Replacing the long-range repulsion in a C₁₀H₁₀ non-Kekulé diradical with one square by a short-range lower bound

The molecule is C₁₀H₁₀, with the SMILES [CH2]C([CH2])=CC=CC1=CC=C1. Its 10 carbons, numbered in that order, have one π orbital each, and the 10 bonds are 1–2–3, 4–5–…–10, 2–4 and 7–10. The Hamiltonian is H = −t Σ hᵢⱼ + U Σ nᵢ↑nᵢ↓ + Σ Vᵢⱼ(nᵢ − 1)(nⱼ − 1), where hᵢⱼ = Σσ (c†ᵢσ cⱼσ + h.c.) hops along a bond. Here t = 2.4 eV and U = 11.13 eV. The geometry is idealized as flat, with bonds of 1.4 Å, regular rings, radial bonds from the rings and 120° angles in the chains; 1–2–4–5, 2–4–5–6, 4–5–6–7 and 5–6–7–10 are trans. The last sum has each pair of atoms once. At r Å apart, Vᵢⱼ is the Mataga–Nishimoto form U/(1 + Ur/14.4) rounded to 0.01 eV, which at the shortest distances gives 5.35 eV at 1.40 Å, 4.40 eV at 1.98 Å and 3.87 eV at 2.425 Å.

E₀ is the lowest energy of this finite Pariser–Parr–Pople model with 10 π electrons. How much of the repulsion can a short-range model keep, while staying below it as an operator?

Bounds are rounded outwards (lower ones down, upper ones up), and the uniform repulsion W is rounded down. Errors come from the printed numbers.

Up to one-body terms the repulsion is ½Σᵢⱼ Vᵢⱼnᵢnⱼ, with Vᵢᵢ = U. Some of its rows are:
atom 1: 11.13, 5.35, 3.87, 3.87, 2.88, 2.34, 1.95, 1.79, 1.56, 1.65
atom 2: 5.35, 11.13, 5.35, 5.35, 3.87, 2.88, 2.34, 2.16, 1.82, 1.92
atom 3: 3.87, 5.35, 11.13, 3.87, 3.52, 2.62, 2.27, 2.21, 1.83, 1.86
atom 4: 3.87, 5.35, 3.87, 11.13, 5.35, 3.87, 2.88, 2.49, 2.09, 2.29
atom 5: 2.88, 3.87, 3.52, 5.35, 11.13, 5.35, 3.87, 3.28, 2.59, 2.83
atom 6: 2.34, 2.88, 2.62, 3.87, 5.35, 11.13, 5.35, 3.71, 3.08, 3.71
atom 7: 1.95, 2.34, 2.27, 2.88, 3.87, 5.35, 11.13, 5.35, 4.40, 5.35
atom 8: 1.79, 2.16, 2.21, 2.49, 3.28, 3.71, 5.35, 11.13, 5.35, 4.40

Put xᵢ = nᵢ − 1, so that Σxᵢ = 0; all eigenvalues below are on such neutral vectors. If V − W is positive semidefinite on them, dropping ½x·(V − W)x can only lower the energy. This is Onsager's argument, and it leaves the repulsion W and a one-body potential. The simpler model's ground state, tried in the full H, also gives an upper bound. A uniform on-site W can be as large as V's least eigenvalue, 4.655 eV, whose charge pattern is (0.01, 0.06, −0.03, −0.09, 0.24, −0.37, 0.62, −0.41, 0.34, −0.36). With W = 4.65 eV, the dropped term's mean in H's numerical ground state is spread over V's eigenvectors as follows.

eigenvalue v | ⟨x²⟩ along it | ½(v − 4.65)⟨x²⟩
4.655 | 0.4673 | 0.001
4.811 | 0.4896 | 0.039
5.266 | 0.4080 | 0.126
5.879 | 0.3790 | 0.233
6.705 | 0.2498 | 0.257
7.108 | 0.2081 | 0.256
7.318 | 0.2004 | 0.267
10.295 | 0.1113 | 0.314
17.718 | 0.0349 | 0.228

A small semidefinite program then chooses, for each of three ranges, a W that is positive semidefinite on neutral vectors and makes that mean nearly least, and V − W ⪰ 0 is checked exactly after rounding. The table has each entry where some W isn't 0.

atom or pair | V | W on-site | W up to one bond | W up to two bonds
1 | 11.13 | 7.08 | 6.55 | 8.55
2 | 11.13 | 3.93 | 7.17 | 8.26
3 | 11.13 | 6.64 | 7.23 | 7.10
4 | 11.13 | 5.56 | 5.77 | 8.35
5 | 11.13 | 4.07 | 5.17 | 6.64
6 | 11.13 | 5.62 | 6.88 | 6.01
7 | 11.13 | 3.61 | 4.90 | 7.73
8 | 11.13 | 4.93 | 6.88 | 8.78
9 | 11.13 | 4.90 | 8.01 | 9.34
10 | 11.13 | 5.18 | 6.17 | 8.82
1–2 | 5.35 | 0 | 1.43 | 2.72
2–3 | 5.35 | 0 | 1.54 | 2.06
2–4 | 5.35 | 0 | 1.06 | 2.74
4–5 | 5.35 | 0 | 0.19 | 1.84
5–6 | 5.35 | 0 | 0.82 | 1.02
6–7 | 5.35 | 0 | 0.77 | 1.18
7–8 | 5.35 | 0 | 0.27 | 2.55
7–10 | 5.35 | 0 | −0.02 | 2.63
8–9 | 5.35 | 0 | 1.73 | 3.47
9–10 | 5.35 | 0 | 1.43 | 3.34
1–3 | 3.87 | 0 | 0 | 0.68
1–4 | 3.87 | 0 | 0 | 1.59
2–5 | 3.87 | 0 | 0 | 0.57
3–4 | 3.87 | 0 | 0 | 1.06
4–6 | 3.87 | 0 | 0 | 0.33
5–7 | 3.87 | 0 | 0 | 0.25
6–8 | 3.71 | 0 | 0 | 0.17
6–10 | 3.71 | 0 | 0 | 0.28
7–9 | 4.40 | 0 | 0 | 2.00
8–10 | 4.40 | 0 | 0 | 2.24

Each interacting model's energy is certified by Barta's inequality in Lieb's cone of spin-reflection-positive states, in about 0.2 s. The best determinant found, with Sᶻ = 1, gives −15.197 eV, which is 1.409 eV above the last row's upper bound. Errors are measured from that bound, as shares of this correlation energy.

W | largest eigenvalue of V − W | dropped term's mean in H's state | Σ⟨nᵢ↑nᵢ↓⟩ in the simpler model | E₀ ≥ | E₀ ≤ | lower bound's error
none (Hartree) | 17.72 | 7.646 | degenerate | −27.324 | – | 761%
uniform on-site | 13.07 | 1.721 | 1.52 | −18.576 | −16.302 | 140%
on-site | 12.63 | 1.327 | 1.45 | −18.114 | −16.379 | 107%
up to one bond | 9.34 | 0.539 | 1.35 | −17.197 | −16.544 | 42%
up to two bonds | 3.68 | 0.226 | 1.30 | −16.841 | −16.598 | 17%
all of V | 0.00 | 0.000 | 1.27 | −16.607 | −16.606 | –

Cutting V off in the fluctuations x, while keeping the one-body potential, isn't safe. Taking U alone or U and the bonds' Vᵢⱼ as W leaves least eigenvalues of −6.48 and −7.63 eV in V − W, and gives energies of about −11.568 and −16.420 eV, both above E₀.